A spin-6 Bose gas with collision energies 4, 5, 1, 2, 0, 8, 4: bounds for all particle numbers

N bosons of spin f = 6 share one spatial mode, so each has 13 states. With n_F the number of pairs of total spin F = 0, 2, 4, 6, 8, 10, 12,
H = 4 n₀ + 5 n₂ + n₄ + 2 n₆ + 8 n₁₀ + 4 n₁₂.
Bound the ground-state energy E_N for every N, and the energy per pair e = lim 2E_N/N².

Bounds are rounded outwards (lower ones down, upper ones up), and the certificate's constant and x_F terms down. Gaps and percentages come from the printed numbers, and pair fractions are rounded to sum to 1.

The energy per pair is linear in the fractions x_F of pairs with each F, and any condensate bounds it from above. In one Zeeman state the x_F are squared Clebsch–Gordan coefficients, and the energies are about 4 for |6⟩, 5.913 for |5⟩, 3.653 for |4⟩, 3.558 for |3⟩, 3.239 for |2⟩, 3.705 for |1⟩ and 3.704 for |0⟩. The lowest has x = (0, 0, 490/2431, 504/3553, 36/247, 1320/7429, 2475/7429). Among all superpositions of two Zeeman states, the following have the two lowest interior minima. The state √p |6⟩ + √(1 − p) |−2⟩ has at most 4 p² + 3.2394 (1 − p)² + 3.0924 p(1 − p), which is at most 2.549 at p = 0.408. The state √p |6⟩ + √(1 − p) |−3⟩ has at most 4 p² + 3.5577 (1 − p)² + 2.9150 p(1 − p), which is at most 2.608 at p = 0.452. Varying all 13 amplitudes gives e ≤ 2.393, with x ≈ (0.001, 0.011, 0.126, 0.307, 0.195, 0.038, 0.322).

For k = 1, …, 12, the rank-k multipole's square, N + 2 Σ R_k(F) n_F with the 6j symbol R_k(F) = 13{6 6 F; 6 6 k}, isn't negative. So G_k = Σ R_k(F) x_F ≥ −1/(N − 1), which tends to 0. Minimizing over the x_F under such conditions bounds e from below. Start from e ≥ 0 at x₈ = 1, and each time impose the violated one that gains most. Bounds come from the unrounded minima.
1. G₆ = (14212 x₀ − 1938 x₂ − 3800 x₄ + 5253 x₆ − 4710 x₈ + 5797 x₁₀ + 484 x₁₂)/14212 is −0.331 there. Imposing G₆ ≥ 0 gives e ≥ 0.945, at x₆ ≈ 0.473 and x₈ ≈ 0.527. In its place, G₁ (which was −0.14) would give 0.571, G₂ (which was −0.48) would give 0.569 and G₅ (which was −0.18) would give 0.286.
2. G₁ = (−42 x₀ − 39 x₂ − 32 x₄ − 21 x₆ − 6 x₈ + 13 x₁₀ + 36 x₁₂)/42 is −0.312 there. Imposing G₁ ≥ 0 gives e ≥ 1.722, at x₆ ≈ 0.3357, x₈ ≈ 0.4015 and x₁₂ ≈ 0.2628. In its place, G₅ (which was −0.18) would give 1.176 and G₂ (which was −0.32) would give 1.112.
3. G₅ = (−5236 x₀ − 578 x₂ + 2320 x₄ − 903 x₆ − 930 x₈ + 1749 x₁₀ + 484 x₁₂)/5236 is −0.105 there. Imposing G₅ ≥ 0 gives e ≥ 2.040, at x₄ ≈ 0.139, x₆ ≈ 0.287, x₈ ≈ 0.242 and x₁₂ ≈ 0.332. In its place, G₂ (which was −0.074) would give 1.771.
4. G₇ = (−106590 x₀ + 36822 x₂ − 6935 x₄ − 8145 x₆ + 8145 x₈ + 29425 x₁₀ + 1089 x₁₂)/106590 is −0.0091 there. Imposing G₇ ≥ 0 gives e ≥ 2.105, at x₄ ≈ 0.130, x₆ ≈ 0.275, x₈ ≈ 0.261, x₁₀ ≈ 0.023 and x₁₂ ≈ 0.311.
All 12 now hold. As Σ x_F = 1,
4 x₀ + 5 x₂ + x₄ + 2 x₆ + 8 x₁₀ + 4 x₁₂ ≥ 2.1052 + 5.119 G₆ + 1.473 G₁ + 4.169 G₅ + 7.093 G₇ + 9.5108 x₀ + 2.9705 x₂,
so for every N, 2.1052 N(N − 1) − 17.854 N ≤ 2E_N ≤ 2.393 N(N − 1). This certificate is rounded.

Unrounded, the best condensate has, for k ≤ 8, G₁ ≈ 0, G₂ ≈ 0.11, G₃ ≈ 0.29, G₄ ≈ 0.011, G₅ ≈ 0.0090, G₆ ≈ 0.041, G₇ ≈ 3.1×10⁻⁵, G₈ ≈ 0.017. With its energy rounded up to 2.393, the excess of 0.2878 over 2.1052 comes from the certificate's terms (multiplier times value in the unrounded state), led by 5.119·0.0409 for G₆ (73%), 4.169·0.00903 for G₅ (13%), 2.9705·0.0108 for x₂ (11%) and 9.5108·0.000774 for x₀ (3%).

Any q of the bosons have at least the q-particle ground energy, so that energy per pair also bounds e. It can be taken for the plain H, or after subtracting the best multiples of the G_k.
q | levels | e ≥, plain | e ≥, with G_k | gap | time
2 | 7 | 0.000 | 2.105 | 23% | 2 ms
3 | 25 | 0.827 | 2.105 | 23% | 0.1 s
4 | 86 | 0.827 | 2.105 | 23% | 0.6 s
6 | 676 | 1.731 | 2.138 | 20% | 3 s
Gaps are shares of 332/91 − 2.393, the gain over the mean pair energy. So 2.138 ≤ e ≤ 2.393, with the lower bound from the row q = 6, whose own certificate isn't printed. With the energy capped at that upper bound, the linear program proves that the optimal condensate has x₀ ≤ 0.031 and a spin per boson, √(42 G₁), of at most 2.86.

At finite N, the bounds on E_N are:
N | ≥ (same certificate) | ≥ (linear program at this N) | ≤ (diagonalization) | ≤ (condensate)
4 | −23.1 | 1.0 | 5.0 | 14.4
5 | −23.6 | 4.5 | 15.3 | 24.0
6 | −22.0 | 10.3 | 26.0 | 35.9
8 | −12.5 | 28.3 | 52.4 | 67.1
9 | −4.6 | 40.4 | 72.5 | 86.2